Bounds along a uniform stretch of Li₂H⁵⁺ (isosceles triangle with apex angle 120°)

Two electrons move in the continuum around fixed nuclei: Li(1) and Li(2) are each a distance R from H, at an angle of 120°. In atomic units Ĥ = h₁ + h₂ + 1/r₁₂ + 11.1961…/R, with h = −∇²/2 − 3/r_Li(1) − 1/r_H − 3/r_Li(2), and the last term of Ĥ is the Coulomb energy among the centres. A third electron is also added, with its own h and repulsions. The point group is C2v, with Li(1) at (0, 0.87, −0.07)R, H at (0, 0, 0.43)R and Li(2) at (0, −0.87, −0.07)R. Enclose the lowest singlet, triplet, doublet and quartet at R = 0.6, 1 and 2, and the two-electron levels between those sizes.

Bounds are rounded outwards (lower ones down, upper ones up), with a²L rounded down and the tangents' coefficients up. Gaps come from the printed numbers.

Certified lower bounds on the lowest few levels of h are:

R | 1a₁ | 1b₂ | 2a₁ | 3a₁ | 1b₁
0.6 | −9.968 | −7.769 | −4.702 | −3.706 | −4.522
1 | −7.569 | −7.051 | −4.245 | −3.607 | −3.686
2 | −5.879 | −5.872 | −3.384 | −2.636 | −2.575

The electrons' repulsion is positive, so filling those levels gives a lower bound, called bare. Bazley's bound restores part of the repulsion, by the Cauchy–Schwarz inequality 1/r₁₂ ≥ (Q r₁₂ Q)⁻¹ on a set Q of orbital pairs. Correlated Gaussians give the upper bound. If that lies below Bazley's bound ρ on the next level of the same symmetry (or a later one, if several are treated together), their residual, weighted by the inverse kinetic energy, gives a third lower bound (Temple and Lehmann). The lowest singlet has no node and so is totally symmetric, while for other spins the lower bounds are taken over every symmetry and Gaussians are tried in the likeliest. The leading configurations' weights are uncertified. These first tables omit the Coulomb energy among the centres, and give in brackets the gap to the upper bound as a share of the trial function's mean electron repulsion W.

R | lowest singlet found | W | bare | Bazley | ρ | best enclosure
0.6 | ¹A₁ (1a₁)² 98% | 1.454 | −19.936 | −18.450 (5.6%) | −14.188 | [−18.3684220, −18.3684097] (0.00085%)
1 | ¹A₁ (1a₁)² 84%, (1b₂)² 15% | 0.778 | −15.138 | −14.202 (3.3%) | −12.804 | [−14.1765015, −14.1764697] (0.0041%)
2 | ¹A₁ (1a₁)² 50%, (1b₂)² 49% | 0.293 | −11.758 | −11.458 (1.5%) | −10.202 | [−11.4537428, −11.4537309] (0.0041%)

R | lowest triplet found | W | bare | Bazley | ρ | best enclosure
0.6 | ³B₂ 1a₁ 1b₂ over 99% | 0.985 | −17.737 | −16.747 (2.0%) | −12.283 | [−16.72729640, −16.72728909] (0.00074%)
1 | ³B₂ 1a₁ 1b₂ over 99% | 0.627 | −14.620 | −13.987 (1.8%) | −10.523 | [−13.97597003, −13.97596055] (0.0015%)
2 | ³B₂ 1a₁ 1b₂ over 99% | 0.293 | −11.751 | −11.458 (1.5%) | −8.755 | [−11.45369241, −11.45368716] (0.0018%)

R | lowest doublet found | W | bare | Bazley | ρ | best enclosure
0.6 | ²B₂ | 3.835 | −27.705 | −23.854 (5.0%) | −20.178 | [−23.67265, −23.66346] (0.24%)
1 | ²B₂ | 2.823 | −22.189 | −19.338 (4.7%) | −16.458 | [−19.21483, −19.20576] (0.32%)
2 | ²B₂ | 2.131 | −17.630 | −15.497 (7.7%) | −13.757 | [−15.482, −15.333752] (7.0%)

R | lowest quartet found | W | bare | Bazley | ρ | best enclosure
0.6 | ⁴B₂ | 2.714 | −22.439 | −19.635 (2.1%) | −19.048 | [−19.635, −19.577] (2.1%)
1 | ⁴B₂ | 2.134 | −18.865 | −16.669 (1.8%) | −16.132 | [−16.669, −16.6315] (1.8%)
2 | ⁴B₂ | 1.309 | −15.135 | −13.815 (1.5%) | −13.133 | [−13.79751, −13.79534] (0.17%)

R | triplet − singlet with Bazley's bounds | with the best
0.6 | [1.6214097, 1.72271091] | [1.64111330, 1.64113291]
1 | [0.1894697, 0.22603945] | [0.20049967, 0.20054095]
2 | [−0.0042691, 0.00431284] | [0.00003849, 0.00005564]

Scaling lengths by R turns R²Ĥ into a kinetic energy plus R times a fixed potential, so for the total energy R²E is concave. At each size a, adding the centres' unrounded energy gives totals L ≤ E ≤ U. Chords of a²L bound R²E from below, and the trial function, of kinetic energy T, gives the tangent a²T + a(U − T)R from above. U is raised by 0.0001, which covers the rounding of T for R ≥ a/2.

a | singlet [L, U] | T | a²L | tangent | halfway to the next size
0.6 | [0.2918, 0.2920] | 8.5090 | 0.1050 | 3.0633 − 4.9302R | E(0.8) ∈ [−2.25, −1.37]
1 | [−2.9804, −2.9802] | 7.9760 | −2.9804 | 7.9760 − 10.9562R | E(1.5) ∈ [−5.9, −3.8]
2 | [−5.8557, −5.8555] | 8.9653 | −23.4228 | 35.8612 − 29.6416R | —

a | triplet [L, U] | T | a²L | tangent | halfway to the next size
0.6 | [1.9329, 1.9331] | 11.1515 | 0.6958 | 4.0146 − 5.5310R | E(0.8) ∈ [−1.63, −0.64]
1 | [−2.7799, −2.7797] | 9.0892 | −2.7799 | 9.0892 − 11.8689R | E(1.5) ∈ [−5.9, −3.8]
2 | [−5.8557, −5.8555] | 8.9660 | −23.4228 | 35.8640 − 29.6430R | —